The muonic molecule ppμ with rounded masses: a lower bound from the local energy, built term by term

Particles 1, 2 and 3 move with masses 9, 9 and 1 and charges 1, 1 and −1, and their centre of mass is at rest. The distances of 1 and 2 from 3 are a and b, and from each other u. Throughout, ∇² stands for Σ∇ᵢ²/mᵢ and ∇f·∇g for Σ∇ᵢf·∇ᵢg/mᵢ, summed over the moving particles. E is the ground-state energy. In units with ħ = 1, in which the Coulomb energy of unit charges at unit distance is 1,
  H = −∇²/2 + V, with V = −1/a − 1/b + 1/u.
A large variational calculation gives E ≈ −0.495249 (computed), and the continuum starts at −0.45. The task is to prove a lower bound without a basis set.

The configurations are |a − b| ≤ u ≤ a + b. The cosines of the triangle's angles at 1, 2 and 3 are c₁ = (a² + u² − b²)/(2au), c₂ = (b² + u² − a²)/(2bu) and c = (a² + b² − u²)/(2ab). The lowest state is unique and has no nodes, so it is a function of a, b and u that is symmetric in a and b. With Δ = ∇²,
  |∇a|² = 10/9, |∇b|² = 10/9, |∇u|² = 2/9, ∇a·∇b = c, ∇a·∇u = c₁/9, ∇b·∇u = c₂/9, Δa = 20/(9a), Δb = 20/(9b), Δu = 4/(9u).

The local energy of φ = exp(−S) is
  W = Hφ/φ = V + ΔS/2 − |∇S|²/2.
For any state ψ of this form, integration by parts gives ⟨ψ|H − W|ψ⟩ = ∫|∇ψ − ψ∇φ/φ|²/2 ≥ 0, so E ≥ inf W (Barta's inequality). Here S must be finite inside the region. It may have cusps, but no kink across a surface, which would add a delta function to W. W is concave in the coefficients of S, so optimizing them is a convex problem with one constraint for each configuration, and only a few constraints are active. Adding a multiple of f to S changes W at the rate Δf/2 − ∇S·∇f. It can raise the best bound by at most its coefficient times the sum of these rates, weighted by the active constraints' Lagrange multipliers. Limits are for ε → 0⁺. Where W diverges, the constraint is that its leading coefficient is not negative, and the rates are those of that coefficient. The rates use the printed coefficients. Multipliers and optimized values are only computed. The multipliers add up to 1, apart from those where W diverges, and negligible ones are left out. “Proved” means that W ≥ the bound, with its denominators cleared, was verified rigorously for all configurations by Bernstein subdivision. Proved bounds are rounded down, and the gaps and their percentages come from the bounds and E as printed.

Start with S = α(a + b) + βu, for which
  W = (10α − 9)/(9a) + (10α − 9)/(9b) + (2β + 9)/(9u) − 10α²/9 − β²/9 − α²c − αβc₁/9 − αβc₂/9.
With β = 0 and α = 0.9, E ≥ −1.71 is proved, which leaves a gap of 1.2 to the computed E.
At the optimum, the active constraints are:
  (1) a = 1/ε + 2, b = 2, u = 1/ε (particle 1 far away, in line on the same side of 3): W → −19α²/9 − β²/9 + 5α/9 − 1/2, multiplier 1
  (2) a = 2 + ε, b = ε, u = 2 (particle 2 at 3, in line on the same side of 3): εW → 10α/9 − 1, multiplier 2.9
Constraint (1) lies on a = 1/ε + b, u = 1/ε, where
  W → (10α − 9)/(9b) − 19α²/9 − β²/9.

Each new term comes from a scan of simple ones, with constants sized from the variational wave function. Every candidate in turn is added, with all the coefficients roughly optimized, and one is picked by how much of the gap it closes, with a penalty for a long Δf. The other candidates shown are sampled afterwards, favouring those that gain, but leaving out any that beat it or nearly tie. Pairs of the candidates shown are tried too, though some may be skipped. A pair is kept only if it looks clearly better than those tried that include the term picked and have no tiny coefficient. The search also tries dropping a term that it added earlier, or changing any constant in it. These tries are reported only when they are adopted.

Round 1. About 60 candidates are tried for a term γf, including these:
  f = (b − u)²/(2 + a) + (a − u)²/(2 + b).
  f = ln(2 + a) + ln(2 + b), Δf = 20/(9a(2 + a)) − 10/(9(2 + a)²) + 20/(9b(2 + b)) − 10/(9(2 + b)²).
  f = u², Δf = 4/3. It makes ε²W → −4γ²/9 at a = 1/ε + 2, b = 2, u = 1/ε, so γ = 0.
  f = (b − u)²/(1 + a) + (a − u)²/(1 + b).
One more from the sample is left out, because its weighted sum of rates is unreliable.
With all the coefficients optimized again:
  f | rates at (1), (2) | weighted sum | best γ | bound
  (b − u)²/(2 + a) + (a − u)²/(2 + b) | 3.09, −1.11 | −0.13 | no gain (meaning under about 1% of what is left to gain)
  ln(2 + a) + ln(2 + b) | −0.37, 0.56 | 1.3 | 2.7 | −0.91
  (b − u)²/(1 + a) + (a − u)²/(1 + b) | 2.7, −1.5 | −1.7 | no gain
Keep ln(2 + a) + ln(2 + b), so that S = α(a + b) + βu + γ(ln(2 + a) + ln(2 + b)).
With γ = 2.7, β = 0.5 and α = −0.16, E ≥ −0.92 is proved, which leaves a gap of 0.42.
At the optimum, the active constraints are:
  (1) a = 2.79, b = 0.52, u = 2.27 (in line on the same side of 3): multiplier 0.85
  (2) a = 1/ε + 0.635, b = 0.635, u = 1/ε + 1.27 (particle 1 far away, in line on opposite sides of 3): multiplier 0.15
Constraint (1) lies on a = b + ℓ, u = ℓ for some ℓ, where
  W = (10α − 9)/(9b) + (2β + 9)/(9ℓ) + 10γ/(9b(2 + b)) − 5γ/(9(2 + b)²) + 10γ/(9(2 + b + ℓ)(b + ℓ)) − 5γ/(9(2 + b + ℓ)²) + (10α − 9)/(9(b + ℓ)) − (β − 0.5γ/(2 + b) + 0.5γ/(2 + b + ℓ))²/9 − 19(2α + γ/(2 + b) + γ/(2 + b + ℓ))²/36.

Round 2. About 55 candidates are tried for a term δf, including these:
  f = abu/(20 + a + b + u)³.
  f = ln(10 + a − b + u) + ln(10 − a + b + u).
  f = (a − u)²/(20 + a + u)² + (b − u)²/(20 + b + u)².
  f = ln(3 + a − b + u) + ln(3 − a + b + u).
  f = 1/(20 + a + b + u), Δf = −20/(9a(20 + a + b + u)²) − 20/(9b(20 + a + b + u)²) − 4/(9u(20 + a + b + u)²) + 4(11 + 9c + c₁ + c₂)/(9(20 + a + b + u)³).
  f = abu/(10 + a + b + u)³.
One more from the sample is left out, because its weighted sum of rates is unreliable.
With all the coefficients optimized again:
  f | rates at (1), (2) | weighted sum | best δ | bound
  abu/(20 + a + b + u)³ | 0.00025, 0 | 0.00021 | 460 | −0.83
  ln(10 + a − b + u) + ln(10 − a + b + u) | 0.061, −0.071 | 0.041 | 5.4 | −0.72
  (a − u)²/(20 + a + u)² + (b − u)²/(20 + b + u)² | −0.0019, 0 | −0.0016 | −24 | −0.88
  ln(3 + a − b + u) + ln(3 − a + b + u) | 0.37, −0.26 | 0.28 | 1.4 | −0.67
  1/(20 + a + b + u) | 0.00057, 0 | 0.00048 | 310 | −0.79
  abu/(10 + a + b + u)³ | 0.00087, 0 | 0.00074 | 130 | −0.84
Keep ln(3 + a − b + u) + ln(3 − a + b + u), so that S = α(a + b) + βu + γ(ln(2 + a) + ln(2 + b)) + δ(ln(3 + a − b + u) + ln(3 − a + b + u)).
With δ = 1.4, γ = 1.2, β = −0.3 and α = 0.3, E ≥ −0.674 is proved, which leaves a gap of 0.18.
At the optimum, the active constraints are:
  (1) a = 2.78, b = 0.88, u = 2.56 (67° apart as seen from 3): multiplier 1
  (2) a = ε + ε², b = ε², u = ε (both at 3, in line on the same side of 3): ε²W → 10α/9 + 5γ/9 − 1, multiplier 0.23

Round 3. About 55 candidates are tried for a term ηf, including these:
  f = au/(2 + a + u)² + bu/(2 + b + u)².
  f = ab/(2 + a + b)², Δf = 20a/(9b(2 + a + b)²) + 20b/(9a(2 + a + b)²) + 2c/(2 + a + b)² − 4a(20 + 9c)/(9(2 + a + b)³) − 4b(20 + 9c)/(9(2 + a + b)³) + 4ab(10 + 9c)/(3(2 + a + b)⁴).
  f = (b − u)²/(1 + a) + (a − u)²/(1 + b).
  f = ln(20 + a + u) + ln(20 + b + u), Δf = 20/(9a(20 + a + u)) + 4/(9u(20 + a + u)) − 2(6 + c₁)/(9(20 + a + u)²) + 20/(9b(20 + b + u)) + 4/(9u(20 + b + u)) − 2(6 + c₂)/(9(20 + b + u)²).
  f = ln(2 + a + u) + ln(2 + b + u), Δf = 20/(9a(2 + a + u)) + 4/(9u(2 + a + u)) − 2(6 + c₁)/(9(2 + a + u)²) + 20/(9b(2 + b + u)) + 4/(9u(2 + b + u)) − 2(6 + c₂)/(9(2 + b + u)²).
  f = (b − u)²/(2 + a) + (a − u)²/(2 + b).
With all the coefficients optimized again:
  f | rates at (1), (2) | weighted sum | best η | bound
  au/(2 + a + u)² + bu/(2 + b + u)² | −0.033, 0 | −0.033 | −1.8 | −0.630
  ab/(2 + a + b)² | −0.020, 0 | −0.02 | −1.7 | −0.644
  (b − u)²/(1 + a) + (a − u)²/(1 + b) | 0.92, 0 | 0.92 | 0.035 | −0.655
  ln(20 + a + u) + ln(20 + b + u) | −0.0131, 0.0556 | −0.00031 | no gain
  ln(2 + a + u) + ln(2 + b + u) | −0.070, 0.56 | 0.059 | 0.92 | −0.617
  (b − u)²/(2 + a) + (a − u)²/(2 + b) | 0.63, 0 | 0.63 | 0.044 | −0.657
Keep ln(2 + a + u) + ln(2 + b + u), so that S = α(a + b) + βu + γ(ln(2 + a) + ln(2 + b)) + δ(ln(3 + a − b + u) + ln(3 − a + b + u)) + η(ln(2 + a + u) + ln(2 + b + u)).
With η = 0.92, δ = 1.7, γ = −0.15, β = −0.7 and α = 0.516, E ≥ −0.618 is proved, which leaves a gap of 0.12.
At the optimum, the active constraints are:
  (1) a = 2.92, b = 0.92, u = 2.73 (69° apart as seen from 3): multiplier 0.87
  (2) a = 1/ε + 0.4, b = 0.4, u = 1/ε + 0.8 (particle 1 far away, in line on opposite sides of 3): multiplier 0.08
  (3) a = 2/ε, b = 1/ε, u = 1/ε (both far away, in line on the same side of 3): W → −19α²/9 − β²/9, multiplier 0.05
  (4) a = ε + ε², b = ε², u = ε (both at 3, in line on the same side of 3): ε²W → 10α/9 + 5γ/9 + 5η/9 − 1, multiplier 0.097
Constraint (2) lies on a = 1/ε + 0.5ℓ, b = 0.5ℓ, u = 1/ε + ℓ for some ℓ, where
  W → 2(10α − 9)/(9ℓ) + 20γ/(9ℓ(2 + 0.5ℓ)) − 5γ/(9(2 + 0.5ℓ)²) + 20δ/(9ℓ(3 + ℓ)) − 20δ/(9(3 + ℓ)²) − (α + β + 0.5γ/(2 + 0.5ℓ) + δ/(3 + ℓ))²/9 − 19(γ/(2 + 0.5ℓ) + 2δ/(3 + ℓ))²/36.

Round 4. About 50 candidates are tried for a term ζf, including these:
  f = abu/(10 + a + b + u)².
  f = ln(1 + a − b + u) + ln(1 − a + b + u).
  f = ln(3 + a + b + u), Δf = 20/(9a(3 + a + b + u)) + 20/(9b(3 + a + b + u)) + 4/(9u(3 + a + b + u)) − 2(11 + 9c + c₁ + c₂)/(9(3 + a + b + u)²).
  f = b²/(2 + a + u)² + a²/(2 + b + u)².
  f = ln(2 + a + b − u), Δf = 20/(9a(2 + a + b − u)) + 20/(9b(2 + a + b − u)) − 4/(9u(2 + a + b − u)) − 2(11 + 9c − c₁ − c₂)/(9(2 + a + b − u)²).
  f = abu/(3 + a + b + u)³.
With all the coefficients optimized again:
  f | rates at (1), (2), (3), (4) | weighted sum | best ζ | bound
  abu/(10 + a + b + u)² | −0.0016, 0.47, −0.063, 0 | 0.033 | no gain
  ln(1 + a − b + u) + ln(1 − a + b + u) | −0.095, −0.15, 0, 0 | −0.095 | −0.30 | −0.596
  ln(3 + a + b + u) | −0.045, 0, 0, 0.37 | −0.0033 | −1.6 | −0.613
  b²/(2 + a + u)² + a²/(2 + b + u)² | −0.017, 0, 0, 0 | −0.015 | no gain
  ln(2 + a + b − u) | −0.23, 1.4, 0, 0.56 | −0.034 | no gain
  abu/(3 + a + b + u)³ | −0.0022, 0, 0, 0 | −0.0019 | −13 | −0.611
Keep ln(1 + a − b + u) + ln(1 − a + b + u), so that S = α(a + b) + βu + γ(ln(2 + a) + ln(2 + b)) + δ(ln(3 + a − b + u) + ln(3 − a + b + u)) + η(ln(2 + a + u) + ln(2 + b + u)) + ζ(ln(1 + a − b + u) + ln(1 − a + b + u)).
With ζ = −0.3, η = 1.1, δ = 2.6, γ = −0.2, β = −0.87 and α = 0.494, E ≥ −0.6 is proved, which leaves a gap of 0.10.

So far, S = 0.494(a + b) − 0.87u − 0.2(ln(2 + a) + ln(2 + b)) + 2.6(ln(3 + a − b + u) + ln(3 − a + b + u)) + 1.1(ln(2 + a + u) + ln(2 + b + u)) − 0.3(ln(1 + a − b + u) + ln(1 − a + b + u))
gives E ≥ −0.6. The gap is 8.6% of the first one, and 230% of the binding energy. Optimized, all the terms give −0.596, and leaving out one that was added earlier would give:
  without ln(2 + a) + ln(2 + b): −0.602
  without ln(3 + a − b + u) + ln(3 − a + b + u): −0.70
  without ln(2 + a + u) + ln(2 + b + u): −0.657

The search went further. Those steps are left out, as each gained little or was not proved, but they did lead to a better bound. The best one proved is E ≥ −0.591, which leaves a gap of 0.096, and comes from
  S = 0.5(a + b) − 0.46u − 0.13(ln(2 + a) + ln(2 + b)) + 2.6(ln(3 + a − b + u) + ln(3 − a + b + u)) + ln(2 + a + u) + ln(2 + b + u) − 0.3(ln(1 + a − b + u) + ln(1 − a + b + u)) − 2 ln(1 + u).